Delsarte–Yudin and Cohn–Woo three-point bounds for 28 particles on the sphere S⁴ with the Yukawa repulsion exp(−1.2r)/r

N = 28 classical particles lie on the unit sphere in ℝ⁵, and r is the chord between two. The energy E sums exp(−1.2r)/r over all 378 pairs, and E₀ is its minimum.

Bounds are rounded outwards (lower ones down, upper ones up). The percentages that pairs and triples leave or close come from the printed bounds, and shares of the slack are rounded so that they add up.

Write exp(−1.2r)/r as f(t), with t = x·y = 1 − r²/2. The zonal polynomials of S⁴ are P₁ = t, P₂ = (5t² − 1)/4, P₃ = (7t³ − 3t)/4, P₄ = (21t⁴ − 14t² + 1)/8, P₅ = (33t⁵ − 30t³ + 5t)/8, … By the addition theorem, each structure factor S_k = 1 + (1/14) Σ_pairs P_k(t) is a sum of squares. For h = Σ c_k P_k,
E = 392 c₀ − 14 h(1) + Σ_pairs (f − h) + 14 Σ_(k≥1) c_k S_k,
so E₀ ≥ 392 c₀ − 14 h(1) if h ≤ f and c₁, c₂, … ≥ 0.

Where should h touch f? The uniform moments are ⟨t^j⟩ = 0, 1/5, 0, 3/35, 0, … If S₁ to S_m vanished, a particle's 27 partners would have Σ t^j = 28⟨t^j⟩ − 1 = −1, 23/5, −1, 7/5, −1, … up to j = m. Rule m, the Gauss or Radau quadrature for these sums, puts w partners at each root t of a polynomial. As f's derivatives are nonnegative, its Hermite interpolant there is an h ≤ f. Each has c_k ≥ 0, and proves E₀ ≥ 14 Σ w f. The last column is the rule's own 1 + Σ w P_(m+1)(t), which no real configuration can make negative. All entries are calculated from the unrounded t and w.
m | polynomial | t (w) | f(t) | lower bound | S_(m+1)
1 | 27t + 1 | −1/27 (27) | 0.1233 | 46.6 | −5.7
2 | (t + 1)(65t − 9) | −1 (4.16), 0.138 (22.84) | 0.04536, 0.1577 | 53.05 | −5.4
3 | 55t² + 10t − 9 | −0.506 (11.75), 0.324 (15.25) | 0.07183, 0.2130 | 57.292 | −1.2
4 | (t + 1)(63t² + 2t − 9) | −1 (0.86), −0.394 (12.7), 0.362 (13.43) | 0.04536, 0.08074, 0.2284 | 57.867 | 0.42
At m = 5, 28t³ + 35t² − 2t − 5 has a root outside (−1, 1). Rule 4 has S₆ = 4.1, S₇ = −0.13, S₈ = 0.49, S₉ = 0.27, S₁₀ = 2.2. Imposing S_k ≥ 0 up to k = 18 gives 57.871.

For an explicit h of degree 4, round the nodes to −1, −0.4, −0.4, 0.4, 0.4 (doubled where h is tangent). Calculated unrounded and shown to 5 decimals, f's divided differences are
order 0: 0.04536, 0.08024, 0.08024, 0.2452, 0.2452
order 1: 0.05813, 0.0862, 0.2062, 0.47293
order 2: 0.04678, 0.15001, 0.33341
order 3: 0.07373, 0.22925
order 4: 0.11108
h = 0.04536 + 0.05813(t + 1) + 0.04678(t + 1)(t + 0.4) + 0.07373(t + 1)(t + 0.4)² + 0.11108(t + 1)(t + 0.4)²(t − 0.4)
= 0.12689 + 0.16952t + 0.20616t² + 0.22925t³ + 0.11108t⁴
= 0.17764 + 0.26777 P₁ + 0.22417 P₂ + 0.131 P₃ + 0.04232 P₄.
Here f − h = (t + 1)(t + 0.4)²(t − 0.4)² f⁽⁵⁾(ξ)/120 ≥ 0, h(1) = 0.8429 and E₀ ≥ 57.83.

Could real particles follow rule 4? Call its shells A, B, C. The polynomials ℓ_a = Σ ℓ_ak P_k that are 1 on shell a and 0 on the others are 0.0692 + 0.0385 P₁ + 0.9692 P₂, 0.3544 − 1.391 P₁ − 1.7453 P₂, 0.5764 + 1.3525 P₁ + 0.7761 P₂. Sums of their products would be uniform averages, so a pair in shell c, at t, would carry 28 Σ ℓ_ak ℓ_bk P_k(t)/n_k − ℓ_a(1)δ_bc − ℓ_b(1)δ_ac triangles with the other sides a and b, where n_k = 1, 5, 14 counts harmonics. The table uses the unrounded t and ℓ, and takes each triangle on one of its sides.
ab on c | Gram determinant | count
AA on A | −4 | −0.149
AB on A | −1.944 | 0.385
AC on A | −0.407 | −0.375
BB on A | −0.621 | −1.227
BC on A | −0.001 | 13.545
CC on A | −0.525 | 0.264
BB on B | 0.411 | 4.469
BC on B | 0.671 | 7.318
CC on B | 0.478 | 5.198
CC on C | 0.701 | 7.502
The count is negative for AA on A, AC on A and BB on A. The count is positive, although a negative determinant forbids the triangle, for AB on A, BC on A and CC on A.

For three distinct particles x, y, z let u = x·y, v = x·z, p = y·z − uv and q = (1 − u²)(1 − v²). The zonal polynomials of the azimuths about x become Q₀ = 1, Q₁ = p, Q₂ = (4p² − q)/3, Q₃ = 2p³ − pq, Q₄ = (16p⁴ − 12p²q + q²)/5, Q₅ = (16p⁵ − 16p³q + 3pq²)/3, … Averaged over triples, M_k[i, j] = 26⟨u^i v^j Q_k⟩ + ⟨u^(i+j) (1 − u²)^k⟩ is positive semidefinite, by the same addition theorem, and the Gram determinant requires q ≥ p². A semidefinite program adds this up to total degree D, and interval arithmetic verifies its bound.
D | moments | nearest shells t (w) with w > 0.06, uncertified | lower bound | seconds
8 | 40 | −1 (0.3), −0.93 (0.7), −0.38 (12.6), 0.21 (0.1), 0.37 (13.2) | 57.891 | 0.1
10 | 66 | …, −0.83 (0.4), −0.41 (8.9), −0.3 (3.8), 0.36 (13.2), 0.54 (0.1) | 57.920 | 0.7
12 | 101 | …, −0.71 (0.6), −0.4 (9.9), −0.3 (2.5), 0.13 (0.4), 0.37 (12.9) | 57.933 | 1.7
14 | 146 | …, −0.65 (0.8), −0.38 (11.8), −0.18 (0.4), 0.2 (0.6), 0.37 (12.7) | 57.939 | 8.9
16 | 203 | …, −0.41 (8.7), −0.27 (3), 0.04 (1.2), 0.36 (6.8), 0.4 (5.7) | 57.982 | 18

The best of 1000 numerical descents has, numerically, 6 kinds of site (12 + 4 + 4 + 4 + 2 + 2), with t from −0.997 to 0.470. Its verified energy gives 57.982 ≤ E₀ ≤ 58.125. Random positions average 75.65, so the correlation energy (the amount that the upper bound saves) is 17.53. Pairs alone leave 1.4% of the correlation energy. Triples close 7.9% of that at D = 8, 19.3% at D = 10, 24.4% at D = 12, 26.8% at D = 14 and 43.7% at D = 16, leaving 0.82%.

At D = 14 the gain over pairs (uncertified) falls to 33% without M₁, 54% without M₂ and 23% without M₃. It stays above 95% without any one of q ≥ p², M₀, M₄ and M₅. These tests don't cover the other constraints. At D = 16, S₁ to S₈ are 0, 0.00085, 0, 0.054, 0.63, 3.4, 0.27, 0.65 in the relaxed optimum (where 0 means under 10⁻⁴) and 5.1×10⁻⁶, 0.0037, 0.0015, 0.11, 0.77, 3.1, 0.32, 0.65 in the trial. On the trial, the certificate's slack comes from penalized triangles (54%), M₃ (13%), M₂ (12%), M₇ (7%), M₁ (7%), M₀ (6%) and smaller terms (1%). No pair's slack can exceed the gap, so interval bounds on it show that a ground state has every r ≥ 0.39.